From DQG towards DQG+T1+T2, one inequality at a time: the H₆²⁺ pyramid at 1 Å, (4e, 6o)

The 6 protons form a pentagonal pyramid (apex last), whose edges all have the length 1 Å. H is the Coulomb Hamiltonian of 4 electrons in all 6 orbitals of STO-6G, taken as natural orbitals of the lowest ¹A′. This finite model is defined by its integrals in double precision, and its lower bounds say nothing about the continuum.

Orbitals (Cs labels; main atomic weights):
1 (a′): σ; H6 1s 33%, H3/H5 1s 27%, H1/H2 1s 26%
2 (a″): σ; H3/H5 1s 65%, H1/H2 1s 35%
3 (a′): σ; H1/H2 1s 56%, H4 1s 33%
4 (a″): σ*; H1/H2 1s 65%, H3/H5 1s 35%
5 (a′): σ*; H6 1s 66%, H1/H2 1s 15%
6 (a′): σ*; H3/H5 1s 54%, H4 1s 42%

The determinant Φ with occupations |220000⟩ lies at −1.6590 hartree. E is H's lowest singlet eigenvalue, in millihartree (mEh) from there, and −E will be called the correlation energy. Starting from the DQG lower bound, how much does each short violated inequality of type T1 or T2 buy?

Energy bounds are rounded outwards (lower ones down, upper ones up). The gaps and percentages that follow come from the printed numbers.

⟨H⟩ is linear in the one- and two-electron density matrices (the moments), so its minimum under conditions that every state obeys is a lower bound, here certified in interval arithmetic. The minimizing moments are called the optimum. With annihilators a, occupations n = a†a and their total N, ⟨B†B⟩ ≥ 0 for any linear combination B of monomials aa (D), a†a† (Q) or a†a (G). For aaa (T1) or a†aa (T2), the three-electron terms cancel in ⟨B†B + BB†⟩ ≥ 0. The moments are spin-invariant, and obey the sum rules ⟨X(N − 4)⟩ = ⟨XS_z⟩ = 0 for X = 1 or a†a.

Full CI (57 ¹A′ functions) gives a state Ψ with the leading weights |220000⟩ 0.483, |202000⟩ 0.482, |111100⟩ 0.022, |200011⟩ 0.0065, |020020⟩ 0.0019, |002020⟩ 0.0018 and occupations 1.966, 0.993, 0.993, 0.024, 0.015, 0.009. With such a weight, Φ may lie well above the Hartree–Fock determinant, which would make relative gaps look smaller. Another singlet has practically the same energy, so an optimum may resemble a mixture of states more than Ψ. Ψ proves E ≤ −103.66 and is numerically exact, so a lower bound's gap to that is its own slack. DQG gives E ≥ −124.92, a gap of 21% of the correlation energy, and DQG+T1+T2 gives E ≥ −108.37 (4.5%, in 0.4 s). Each step below finds a few monomials that expose a violation in the last optimum, imposes the condition on all their combinations (a small block of its matrix), and minimizes again. Progress is given as a share of the way from DQG to DQG+T1+T2. Moments are uncertified, and those of the DQG optimum include the occupations 1.953, 0.977, 0.977, 0.035, 0.025, 0.034.

Step 1. The optimum violates T2 on orbitals 1, 2, 3 [σ] and 4, 5, 6 [σ*]. Take B₁ = a†₂↓a₅↑a₂↑, B₂ = a†₆↓a₅↑a₁↑ and B₃ = a†₄↓a₃↑a₂↑, with {B₂†, B₃} = 0 (braces are anticommutators).
rounded mean of | Ψ | DQG
{B₁†, B₁} = n₂↑(1−n₂↓)n₅↑ + (1−n₂↑)n₂↓(1−n₅↑) = n₂↓ − n₂↑n₂↓ + n₂↑n₅↑ − n₂↓n₅↑ | 0.0112 | 0.2459
{B₂†, B₂} = n₁↑n₅↑(1−n₆↓) + (1−n₁↑)(1−n₅↑)n₆↓ | 0.0008 | 0.0060
{B₃†, B₃} = n₂↑n₃↑(1−n₄↓) + (1−n₂↑)(1−n₃↑)n₄↓ | 0.0002 | 0.0044
{B₁†, B₂} = −[n₅↑ + (1−n₅↑)]a†₂↑a†₆↓a₂↓a₁↑ = −a†₂↑a†₆↓a₂↓a₁↑ | 0.0004 | 0.0385
{B₁†, B₃} = −[n₂↑ + (1−n₂↑)]a†₄↓a†₅↑a₃↑a₂↓ = −a†₄↓a†₅↑a₃↑a₂↓ | 0.0000 | −0.0279
For B = B₁ − 3B₂ + 3B₃, the last column gives ⟨B†B + BB†⟩ = 0.2459 + 9×0.0060 + 9×0.0044 − 6×0.0385 − 6×0.0279 = −0.0589, against 0.0178 in Ψ. Then E ≥ −123.89, up by 1.03, and 6.2% of the way.

Step 2. The optimum violates T2 on orbitals 1, 2, 3 [σ] and 4 [σ*]. Take B₁ = a†₄↓a₃↑a₁↑ and B₂ = a†₁↓a₂↑a₁↑.
rounded mean of | Ψ | after step 1
{B₁†, B₁} = n₁↑n₃↑(1−n₄↓) + (1−n₁↑)(1−n₃↑)n₄↓ = n₄↓ + n₁↑n₃↑ − n₁↑n₄↓ − n₃↑n₄↓ | 0.4830 | 0.4814
{B₂†, B₂} = n₁↑(1−n₁↓)n₂↑ + (1−n₁↑)n₁↓(1−n₂↑) | 0.0040 | −0.0001
{B₁†, B₂} = [n₁↑ + (1−n₁↑)]a†₁↓a†₃↑a₄↓a₂↑ = a†₁↓a†₃↑a₄↓a₂↑ | −0.0303 | −0.0281
The last column's −0.0001 for B₂ is already impossible, and the cross term makes it worse. For B = B₁ + 11B₂, ⟨B†B + BB†⟩ = 0.4814 − 121×0.0001 − 22×0.0281 = −0.1489, against 0.3004 in Ψ. Then E ≥ −123.83, up by 0.06, and 6.6% of the way.

Step 3. The optimum violates T2 on orbitals 1, 3 [σ]. For B = a†₁↓a₃↑a₁↑, {B†, B} = n₁↑(1−n₁↓)n₃↑ + (1−n₁↑)n₁↓(1−n₃↑) = n₁↓ − n₁↑n₁↓ + n₁↑n₃↑ − n₁↓n₃↑ has the mean 0.0040 in Ψ, but −0.0019 in that optimum. Then E ≥ −123.76, up by 0.07, and 7.0% of the way.

Step 4. The optimum violates T2 on orbitals 1, 2, 3 [σ]. Take B₁ = a†₂↓a₃↑a₂↑ and B₂ = a†₁↓a₃↑a₁↑.
rounded mean of | Ψ | after step 3
{B₁†, B₁} = n₂↑(1−n₂↓)n₃↑ + (1−n₂↑)n₂↓(1−n₃↑) = n₂↓ − n₂↑n₂↓ + n₂↑n₃↑ − n₂↓n₃↑ | 0.0149 | 0.0198
{B₂†, B₂} = n₁↑(1−n₁↓)n₃↑ + (1−n₁↑)n₁↓(1−n₃↑) | 0.0040 | 0.0000
{B₁†, B₂} = [n₃↑ + (1−n₃↑)]a†₁↓a†₂↑a₂↓a₁↑ = a†₁↓a†₂↑a₂↓a₁↑ | −0.0075 | −0.0054
In the last column B₂ has a mean square of about zero, which by Cauchy–Schwarz leaves no room for such a cross term. For B = B₁ + 3B₂, ⟨B†B + BB†⟩ = 0.0198 + 9×0.0000 − 6×0.0054 = −0.0126, against 0.0059 in Ψ. Then E ≥ −123.51, up by 0.25, and 8.5% of the way.

Step 5. The optimum violates T2 on orbitals 1, 2, 3 [σ] and 4, 5, 6 [σ*]. Take B₁ = a†₂↓a₅↑a₃↑, B₂ = a†₆↓a₃↑a₂↑ and B₃ = a†₄↓a₅↑a₁↑, with {B₂†, B₃} = 0.
rounded mean of | Ψ | after step 4
{B₁†, B₁} = (1−n₂↓)n₃↑n₅↑ + n₂↓(1−n₃↑)(1−n₅↑) = n₂↓ − n₂↓n₃↑ − n₂↓n₅↑ + n₃↑n₅↑ | 0.4926 | 0.2403
{B₂†, B₂} = n₂↑n₃↑(1−n₆↓) + (1−n₂↑)(1−n₃↑)n₆↓ | 0.0110 | 0.0075
{B₃†, B₃} = n₁↑(1−n₄↓)n₅↑ + (1−n₁↑)n₄↓(1−n₅↑) | 0.0118 | 0.0072
{B₁†, B₂} = [n₃↑ + (1−n₃↑)]a†₅↑a†₆↓a₂↓a₂↑ = a†₅↑a†₆↓a₂↓a₂↑ | −0.0395 | −0.0253
{B₁†, B₃} = −[n₅↑ + (1−n₅↑)]a†₃↑a†₄↓a₂↓a₁↑ = −a†₃↑a†₄↓a₂↓a₁↑ | −0.0612 | −0.0398
For B = B₁ + 2B₂ + 4B₃, the last column gives ⟨B†B + BB†⟩ = 0.2403 + 4×0.0075 + 16×0.0072 − 4×0.0253 − 8×0.0398 = −0.0341, against 0.0778 in Ψ. Then E ≥ −123.17, up by 0.34, and 11% of the way.

Step 6. The optimum violates T2 on orbitals 2, 3 [σ] and 4, 5, 6 [σ*]. Take B₁ = a†₆↓a₅↑a₂↑ and B₂ = a†₄↓a₅↑a₃↑.
rounded mean of | Ψ | after step 5
{B₁†, B₁} = n₂↑n₅↑(1−n₆↓) + (1−n₂↑)(1−n₅↑)n₆↓ = n₆↓ + n₂↑n₅↑ − n₂↑n₆↓ − n₅↑n₆↓ | 0.0026 | 0.0029
{B₂†, B₂} = n₃↑(1−n₄↓)n₅↑ + (1−n₃↑)n₄↓(1−n₅↑) | 0.0043 | 0.0018
{B₁†, B₂} = −[n₅↑ + (1−n₅↑)]a†₂↑a†₄↓a₆↓a₃↑ = −a†₂↑a†₄↓a₆↓a₃↑ | −0.0003 | −0.0031
In the last column the cross term's size exceeds the Cauchy–Schwarz limit √(0.0029×0.0018) = 0.0023. For B = B₁ + B₂, ⟨B†B + BB†⟩ = 0.0029 + 0.0018 − 2×0.0031 = −0.0015, against 0.0063 in Ψ. Then E ≥ −123.15, up by 0.02, and 11% of the way.

Step 7. The optimum violates T2 on orbitals 1, 2, 3 [σ] and 4, 6 [σ*]. Take B₁ = a†₄↓a₃↑a₁↑, B₂ = a†₆↓a₂↑a₁↑ and B₃ = a†₁↓a₂↑a₁↑.
rounded mean of | Ψ | after step 6
{B₁†, B₁} = n₁↑n₃↑(1−n₄↓) + (1−n₁↑)(1−n₃↑)n₄↓ = n₄↓ + n₁↑n₃↑ − n₁↑n₄↓ − n₃↑n₄↓ | 0.4830 | 0.4745
{B₂†, B₂} = n₁↑n₂↑(1−n₆↓) + (1−n₁↑)(1−n₂↑)n₆↓ | 0.4848 | 0.4728
{B₃†, B₃} = n₁↑(1−n₁↓)n₂↑ + (1−n₁↑)n₁↓(1−n₂↑) | 0.0040 | 0.0013
{B₁†, B₂} = −[n₁↑ + (1−n₁↑)]a†₃↑a†₆↓a₄↓a₂↑ = −a†₃↑a†₆↓a₄↓a₂↑ | −0.0003 | −0.0030
{B₁†, B₃} = [n₁↑ + (1−n₁↑)]a†₁↓a†₃↑a₄↓a₂↑ = a†₁↓a†₃↑a₄↓a₂↑ | −0.0303 | −0.0247
{B₂†, B₃} = −[n₁↑n₂↑ − (1−n₁↑)(1−n₂↑)]a†₁↓a₆↓ = (1 − n₁↑ − n₂↑)a†₁↓a₆↓ | 0.0035 | 0.0260
For B = B₁ − B₂ + 13B₃, the last column gives ⟨B†B + BB†⟩ = 0.4745 + 0.4728 + 169×0.0013 + 2×0.0030 − 26×0.0247 − 26×0.0260 = −0.1452, against 0.7656 in Ψ. Then E ≥ −122.99, up by 0.16, and 12% of the way.

Step 8. The optimum violates T2 on orbitals 1, 2, 3 [σ] and 4, 5, 6 [σ*]. Take B₁ = a†₄↓a₃↑a₁↑, B₂ = a†₆↓a₂↑a₁↑, B₃ = a†₂↓a₅↑a₁↑ and B₄ = a†₁↓a₂↑a₁↑.
rounded mean of | Ψ | after step 7
{B₁†, B₁} = n₁↑n₃↑(1−n₄↓) + (1−n₁↑)(1−n₃↑)n₄↓ = n₄↓ + n₁↑n₃↑ − n₁↑n₄↓ − n₃↑n₄↓ | 0.4830 | 0.4744
{B₂†, B₂} = n₁↑n₂↑(1−n₆↓) + (1−n₁↑)(1−n₂↑)n₆↓ | 0.4848 | 0.4737
{B₃†, B₃} = n₁↑(1−n₂↓)n₅↑ + (1−n₁↑)n₂↓(1−n₅↑) | 0.0060 | 0.0073
{B₄†, B₄} = n₁↑(1−n₁↓)n₂↑ + (1−n₁↑)n₁↓(1−n₂↑) | 0.0040 | 0.0025
{B₁†, B₂} = −[n₁↑ + (1−n₁↑)]a†₃↑a†₆↓a₄↓a₂↑ = −a†₃↑a†₆↓a₄↓a₂↑ | −0.0003 | −0.0029
{B₁†, B₃} = −[n₁↑ + (1−n₁↑)]a†₂↓a†₃↑a₅↑a₄↓ = −a†₂↓a†₃↑a₅↑a₄↓ | 0.0000 | −0.0241
{B₁†, B₄} = [n₁↑ + (1−n₁↑)]a†₁↓a†₃↑a₄↓a₂↑ = a†₁↓a†₃↑a₄↓a₂↑ | −0.0303 | −0.0246
{B₂†, B₃} = −[n₁↑ + (1−n₁↑)]a†₂↑a†₂↓a₆↓a₅↑ = −a†₂↑a†₂↓a₆↓a₅↑ | 0.0395 | 0.0239
{B₂†, B₄} = −[n₁↑n₂↑ − (1−n₁↑)(1−n₂↑)]a†₁↓a₆↓ = (1 − n₁↑ − n₂↑)a†₁↓a₆↓ | 0.0035 | 0.0240
{B₃†, B₄} = [n₁↑ + (1−n₁↑)]a†₁↓a†₅↑a₂↓a₂↑ = a†₁↓a†₅↑a₂↓a₂↑ | 0.0003 | −0.0015
For B = B₁ − B₂ + 5B₃ + 9B₄, the last column gives ⟨B†B + BB†⟩ = 0.4744 + 0.4737 + 25×0.0073 + 81×0.0025 + 2×0.0029 − 10×0.0241 − 18×0.0246 − 10×0.0239 − 18×0.0240 − 90×0.0015 = −0.1509, against 0.4660 in Ψ. Then E ≥ −122.56, up by 0.43, and 14% of the way.

Some later steps, taken in the same way:
step | type | the block's lowest eigenvalue | E ≥ | of the way | gap over −E
10 | T2 | −0.00072 | −122.34 | 16% | 18%
15 | T2 | −0.0010 | −122.02 | 18% | 18%
20 | T2 | −0.00042 | −121.90 | 18% | 18%
26 | T2 | −0.000020 | −121.78 | 19% | 17%

At step 10, withdrawing the block of step 1, 2, 3, 4, 5, 6, 7 or 8 would cost 0.19, under 0.01, under 0.01, under 0.01, 0.30, under 0.01, under 0.01 or 0.37 mEh. After step 26 the search finds nothing more to add. After step 26, the whole matrices still have an eigenvalue of −0.0039 in T1 and −0.0092 in T2.